Stability against breakup of charges (−1, +6, −2, −3) of masses (10, 2, 1, 1) in a plane

Four point charges move in a continuous plane, with H = Σ pᵢ²/2mᵢ + Σᵢ<ⱼ qᵢqⱼ/rᵢⱼ and ħ = 1. Particles 1 to 4 have charges −1, +6, −2, −3 and masses 10, 2, 1, 1. E is the bottom of the spectrum, at zero total momentum. Labels such as 12 name groups of particles. Is there a bound state, and by how much?

All bounds are rounded outwards (lower ones down, upper ones up). Percentages come from the printed numbers and, except the first trial function's, are rounded down.

By the HVZ theorem the continuum starts at the lowest breakup into two fragments. A trial energy proves binding only against lower bounds on those. A fragment with no attraction counts as 0, and a pair with attraction −g/r and ν = 1/mᵢ + 1/mⱼ has −2g²/ν. Triples are bounded below by a verified local energy (Barta) or by their pairs. Upper bounds come from Gaussians or from their own breakups. Rounded outwards:
12: g = 6, ν = 0.6, energy −120
23: g = 12, ν = 1.5, energy −192
24: g = 18, ν = 1.5, energy −432
123: [−283.80, −282.52], at least 47% below its pair 23
124: [−493.16, −491.50], at least 13% below its pair 24
234: [−509.51, −507.98], at least 17% below its pair 24

The breakups are:
fragments | their charges | energy
234 + 1 | +1, −1 | [−509.51, −507.98]
124 + 3 | +2, −2 | [−493.16, −491.50]
13 + 24 | −3, +3 | −432
123 + 4 | +3, −3 | [−283.80, −282.52]
14 + 23 | −4, +4 | −192
12 + 34 | +5, −5 | −120
134 + 2 | −6, +6 | 0
The lowest is 234 + 1. If the lowest breakup has oppositely charged fragments, their 1/r tail binds them. Here every breakup is of that type. So the system is bound whatever a trial function gives.

A first trial function is exp(−Σ aᵢⱼrᵢⱼ²), with a₁₂ = 56, a₂₃ = 22, a₂₄ = 220 and the rest zero. Its kinetic energy is Σaν ≈ (56 × 0.6 + 22 × 1.5 + 220 × 1.5) ≈ 397. Each ⟨1/r⟩ is √(2π/Ω), where Ω is the pair's resistance in a network of conductances aᵢⱼ: Ω₁₂ = 0.01786, Ω₁₃ = 0.06331, Ω₁₄ = 0.02240, Ω₂₃ = 0.04545, Ω₂₄ = 0.004545, Ω₃₄ = 0.05000. The potential energy is −6 × 18.76 + 2 × 9.962 + 3 × 16.75 − 12 × 11.76 − 18 × 37.18 + 6 × 11.21 ≈ −785. The total, about −388, is 24% short of −509.51.

Sums of such Gaussians, with every aᵢⱼ locally optimized as a random search adds terms, under a growing cap on their widths, give in ball arithmetic the upper bounds U. Margins are relative, and rounded down.
Gaussians | U | margin below −509.51 | below −507.98 (no proof) | seconds
1 | −399 | −21.7% | −21.5% | 0.02
3 | −487 | −4.42% | −4.14% | 0.08
8 | −528 | 3.62% | 3.94% | 0.3
20 | −537.88 | 5.56% | 5.88% | 0.9
60 | −540.98 | 6.17% | 6.49% | 2.4
200 | −541.29 | 6.23% | 6.55% | 12

U first passes −509.51 with eight Gaussians. The system is bound, by at least 31.7. A separate splitting of H into triples gives E ≥ −554.4, so the binding energy is at most 46.5.

In the last trial state (⟨1/r⟩ is rounded so as to raise the energy, and ⟨r⟩ is uncertified):
pairs | qᵢqⱼ | ⟨1/r⟩ | ⟨r⟩ | ⟨r⟩ of the pair alone
12 | −6 | 34.296 | 0.0614 | 0.0500
13 | +2 | 15.458 | 0.113 | –
14 | +3 | 23.002 | 0.0748 | –
23 | −12 | 21.914 | 0.0989 | 0.0625
24 | −18 | 44.917 | 0.0457 | 0.0417
34 | +6 | 15.795 | 0.111 | –